Heat-bath dynamics of the paths of a 3-state Markov chain

A doubly infinite sequence of the letters a, b, c is a stationary Markov chain, whose transition matrix is [[3,2,0], [1,1,3], [1,2,2]]/5. At rate 1 each site is redrawn given all the others. Bound the generator's gap Δ in equilibrium.

All bounds are rounded outwards (lower ones down, upper ones up). The percentage width comes from the printed bounds, as does the percentage after “at least”, which is rounded down.

Minus the generator is H = Σhᵢ, with projectors hᵢ = 1 − (conditional average over site i). In each context, with a dot for that site, the odds of a:b:c are
9:2:0 in a·a
3:1:0 in a·b
3:1:3 in b·a
2:1:6 in b·b
0:1:2 in b·c
3:2:2 in c·a
1:1:2 in c·b
0:3:2 in c·c
Elsewhere its value is forced.
The moves connect all fillings of 2 or more sites, so only constants are invariant.

Path coupling gives Δ ≥ κ if a one-site difference between two copies always heals faster, by κ, than it spreads. The same update rule extends to forbidden configurations, so the copies may pass through those. The difference heals at rate 1, and spreads at the total variation by which it shifts a neighbour's law. When the site beyond is a, b, c, that is:
difference | left | right | worst total
a/b | 3/44, 5/21, 3/14 | 3/7, 2/3, 2/3 | 19/21
a/c | 9/11, 3/7, 3/7 | 30/77, 1/2, 2/5 | 29/22
b/c | 3/4, 2/9, 7/20 | 1/7, 1/6, 4/15 | 61/60
So κ = 1 − 29/22 = −7/22, which fails.

On 2 free sites (in parentheses) between fixed ones, the slowest blocks of H are
a(aa,ab,ba,bb,bc)a: [[112,−56,−56,0,0], [−252,329,0,−77,0], [−252,0,428,−44,−132], [0,−231,−132,495,−132], [0,0,−132,−44,176]]/308, characteristic polynomial x(x − 1)(x − 2)(3388x² − 6776x + 2209), eigenvalues 0, 0.410, 1, 1.59, 2
a(aa,ab,ba,bb,bc)b: [[171,−99,−72,0,0], [−297,396,0,−99,0], [−324,0,632,−44,−264], [0,−297,−88,649,−264], [0,0,−88,−44,132]]/396, characteristic polynomial x(x − 1)(x − 2)(528x² − 1056x + 245), eigenvalues 0, 0.268, 1, 1.73, 2
a(ab,bb,bc)c: [[3,−3,0], [−9,17,−8], [0,−4,4]]/12, characteristic polynomial x(2x² − 4x + 1), eigenvalues 0, (2 − √2)/2, (2 + √2)/2

A short certificate, checked exactly, is M = {h₁,h₂} + ΣᵢΣ_P aᵢ(P) Pᵢ ≥ 0, where h = ΣP, with one projector P for each context:
context | a₁, a₂ | 1 − Σa
a·a | 0.92, −0.02 | 0.1
a·b | 0.9, 0 | 0.1
b·a | 0.49, 0.41 | 0.1
b·b, c·b | 0.28, 0.62 | 0.1
b·c | 0.1, 0.8 | 0.1
c·a | 0.5, 0.4 | 0.1
c·c | 0.2, 0.7 | 0.1
The anticommutators have total weight 1 at distance 1, as in H², and farther terms commute and have products ≥ 0. So the translates of M add up to at most H² − 0.1H, and Δ ≥ 0.1.

The transfer matrix on a, b, c is [[3,2,0], [1,1,3], [1,2,2]]/5. From (5x + 1)(5x − 2)(x − 1) = 0 its top eigenvalue is 1, with eigenvector (1, 1, 1). So P(aa) = 1/5, P(ab) = 2/15, P(ba) = 1/15, P(bb) = 1/15, P(bc) = 1/5, P(ca) = 1/15, P(cb) = 2/15, P(cc) = 2/15.

Upper bounds. A test function Σₓe^(ikx)uₓ gives Δ ≤ f/S, its Dirichlet form over its variance, per site. Below, [w] is 1 where the string w occurs and 0 elsewhere. For u = [a] at k = 0, f sums probability × rate × |change|² over one direction of each move that contributes: (c→a)a 1/15 × 3/7 × 1; a(b→a)a 2/75 × 9/11 × 1; a(b→a)b 2/75 × 3/4 × 1; b(b→a)a 1/75 × 3/7 × 1; b(b→a)b 1/75 × 2/9 × 1; b(c→a)b 2/25 × 2/9 × 1; c(b→a)a 2/75 × 3/7 × 1; c(b→a)b 2/75 × 1/4 × 1; c(c→a)b 4/75 × 1/4 × 1. S is the Fourier sum of the covariances at all distances. The best few distinct bounds from each length of string, with k the best multiple of π/2 or π/3 for each u:
u | mean | covariance at distance 0, 1, … | k | S | f | Δ ≤
[a] | 1/3 | 2/9, 4/45, 8/225 | 0 | 14/27 | 0.1283 | 0.248
[c] | 1/3 | 2/9, 1/45, 1/45 | 0 | 1/3 | 404/2625 | 404/875
[a] − [b] | 0 | 2/3, 1/15, 1/15 | 0 | 1 | 0.4283 | 0.429
[a] − [c] | 0 | 2/3, 4/15, 8/75 | 0 | 14/9 | 0.402 | 0.259
[aa] | 1/5 | 4/25, 2/25, 4/125 | 0 | 32/75 | 589/3850 | 0.359
[bc] | 1/5 | 4/25, −1/25, 1/125 | π | 13/50 | 494/2625 | 76/105
[aaa] | 3/25 | 66/625, 36/625, 18/625 | 0 | 198/625 | 0.1555 | 0.491
[abc] | 2/25 | 46/625, −4/625, −4/625 | π | 338/4375 | 0.0584 | 0.756
Optimizing u on 2, 3, 4, 5, 6 sites (5, 13, 34, 89, 233 parameters, 0.3 s) gives Δ ≤ 0.2319, 0.22722, 0.22697, 0.22693, 0.22692 at k = 0.

Lower bounds. Let εₘ be the least nonzero level of m consecutive terms with the worst fixed boundary. Terms more than 1 apart commute, so their products are ≥ 0, and ‖h‖ ≤ 1. Squaring the block and adding its translates, as Knabe did, then gives Δ ≥ (mεₘ − 1)/(m − 1). Gosset and Mozgunov's weights j(m + 1 − j) on the terms give (28/27)(ε₆ − 3/28) at m = 6. More flexibly, a semidefinite program makes Σᵢⱼhᵢhⱼ/(m − |i − j|) − γΣhᵢ/m + Y⊗1 − 1⊗Y ≥ 0 on the block, where Y acts on the excited states of m − 1 terms, within each class of strings that they connect. Over all translates Y cancels and only distant products are missing, so H² ≥ γH and Δ ≥ γ.
m | largest matrix | εₘ ≥ | that boundary | Knabe | Gosset–Mozgunov | unknowns in Y | γ | seconds
2 | 8 | 0.2678 | a…b | none | none | 16 | 0.180 | 0.05
3 | 21 | 0.2648 | a…b | none | none | 155 | 0.2205 | 0.09
4 | 55 | 0.2487 | a…b | none | 0.0579 | 1180 | 0.2254 | 0.8
5 | 144 | 0.2422 | a…b | 0.0527 | 0.108 | 8394 | 0.22653 | 99
6 | 377 | 0.2374 | a…b | 0.0848 | 0.135 | – | not run | 0.5

What mattered at m = 4. Each version of that inequality is limited by a worst block state (uncertified), whose products at distance 0, 1, … add up to about the best γ, in units of its energy. With Y = 0 it has 24, 38, 26, 12% of its energy on successive terms, whereas Y forces equal shares.
version | % of its energy in the leading contexts | products by distance | γ
Y = 0 | b·b: 25, a·a: 24, b·a: 20, a·b: 16, the rest: 15 | 1.0000, −1.0078, 0.0104, 0.0001 | 0.00265
no products beyond distance 1 | b·a: 30, c·a: 18, a·a: 17, b·b: 16, the rest: 19 | 1.000, −0.801 | 0.199
full | b·a: 26, c·a: 19, b·b: 17, a·a: 15, the rest: 23 | 1.000, −0.789, 0.014, 0.001 | 0.2254

So 0.22653 ≤ Δ ≤ 0.22692, a width of 0.17% of the upper bound. The level ε₆ exceeds Δ by at least 4.6%.